⁴⁶Sc in Elliott's model with pairing: Casimir bounds

⁴⁶Sc is modelled as one proton and five neutrons in the pf shell, a finite basis of ten oscillator orbitals, outside ⁴⁰Ca. In MeV,
H = −0.02 Q·Q − 0.4 P,
where Q = Σ √(16π/5) r²Y₂ is Elliott's quadrupole operator within the shell (oscillator length 1), and P is isovector pairing, which has the eigenvalue 10 on one fully coherent L = S = 0 pair. Bound the ground-state energy E.

After allowing for any numerical error, bounds are rounded outwards (lower ones down, upper ones up). Gaps come from the printed numbers.

E is at least the sum of the terms' separate minima, which group theory bounds. Q·Q = 4C − 3L(L + 1) ≤ 4C, with the SU(3) Casimir C = λ² + μ² + λμ + 3λ + 3μ. The orbital symmetry is a Young diagram of 6 boxes, with at most four columns (for the four spin–isospin states), the first two holding at least 5. Its greatest C comes from giving its rows to orbitals (n_z, n_x, n_y) in an extreme order, with λ = Σ(n_z − n_x) and μ = Σ(n_x − n_y). For [3 2 1],
3·(3,0,0) + 2·(2,1,0) + (2,0,1) = (15, 2, 1), so (λ, μ) = (13, 1) and C = 225.
Another order gives 3·(3,0,0) + 2·(2,1,0) + (1,2,0) = (14, 4, 0), so (λ, μ) = (10, 4) and C = 198.
The six diagrams are:
diagram | quanta | (λ, μ) | C | −0.08 C
[3 2 1] | (15, 2, 1) | (13, 1) | 225 | −18
[3 1 1 1] | 3·(3,0,0) + (2,1,0) + (2,0,1) + (1,2,0) = (14, 3, 1) | (11, 2) | 186 | −14.88
[2 2 2] | 2·(3,0,0) + 2·(2,1,0) + 2·(2,0,1) = (14, 2, 2) | (12, 0) | 180 | −14.4
[2 2 1 1] | 2·(3,0,0) + 2·(2,1,0) + (2,0,1) + (1,2,0) = (13, 4, 1) | (9, 3) | 153 | −12.24
[2 1 1 1 1] | 2·(3,0,0) + (2,1,0) + (2,0,1) + (1,2,0) + (1,1,1) = (12, 4, 2) | (8, 2) | 114 | −9.12
[1 1 1 1 1 1] | (3,0,0) + (2,1,0) + (2,0,1) + (1,2,0) + (1,1,1) + (0,3,0) = (9, 7, 2) | (2, 5) | 60 | −4.8

The SO(5) quasi-spin Casimir gives P = (6 − v)(40 − v)/8 + [t(t + 1) − T(T + 1)]/2, when v nucleons of isospin t are unpaired. For T ≥ 2, its greatest values are 24 at (v, t, T) = (0, 0, 3), 17 at (2, 1, 2), 16 at (2, 0, 2), 14 at (2, 1, 3) and 9 at (4, 2, 2). Together, E ≥ −18 − 0.4·24 = −27.6 MeV.

The density-matrix conditions DQG (⟨O†O⟩ ≥ 0 for O quadratic in the nucleon operators) and T1, T2 (⟨O†O + OO†⟩ ≥ 0 for cubic O), averaged over isospin with ⟨T²⟩ ≥ 6, treat the terms together. The caps Q·Q ≤ 900 and P ≤ 24 can be added to them. Gaps to the best upper bound are shares of the quadrupole energy's cap, 18 MeV, and the relaxations' means are uncertified.
method | bound | gap | ⟨Q·Q⟩ | ⟨P⟩ | time
separate minima | ≥ −27.60 | 43% | – | – | –
DQG | ≥ −30.22 | 58% | 1004.66 | 25.30 | 0.2 s
DQG, caps | ≥ −27.60 | 43% | 900.00 | 24.00 | 0.2 s
DQG, T1, T2 | ≥ −28.20 | 46% | 959.79 | 22.49 | 29 s
DQG, T1, T2, caps | ≥ −27.60 | 43% | 900.00 | 24.00 | 26 s
Hartree–Fock | ≤ −17.40 | – | 820.37 | 2.49 | 0.4 s
diagonalization | ≤ −19.87 | – | 843.68 | 7.51 | 2 s

The DQG optimum exceeds Q·Q's cap by 104.66 and P's cap by 1.3. Adding one cap alone raises its bound to −28.81 for Q·Q and −30.10 for P. With T1 and T2, the optimum exceeds Q·Q's cap by 59.79. Bounding only the mean of T² admits states of lower isospin, for which these caps needn't hold. In the best trial state, the terms fall short of their caps by 0.02·(900 − 843.68) ≈ 1.13 MeV (Q·Q) and 0.4·(24 − 7.51) ≈ 6.60 MeV (P). In all, −27.60 ≤ E ≤ −19.87 MeV. Since no other term can pass its cap, the ground state has ⟨Q·Q⟩ ≥ (19.87 − 0.4·24)/0.02 ≥ 513.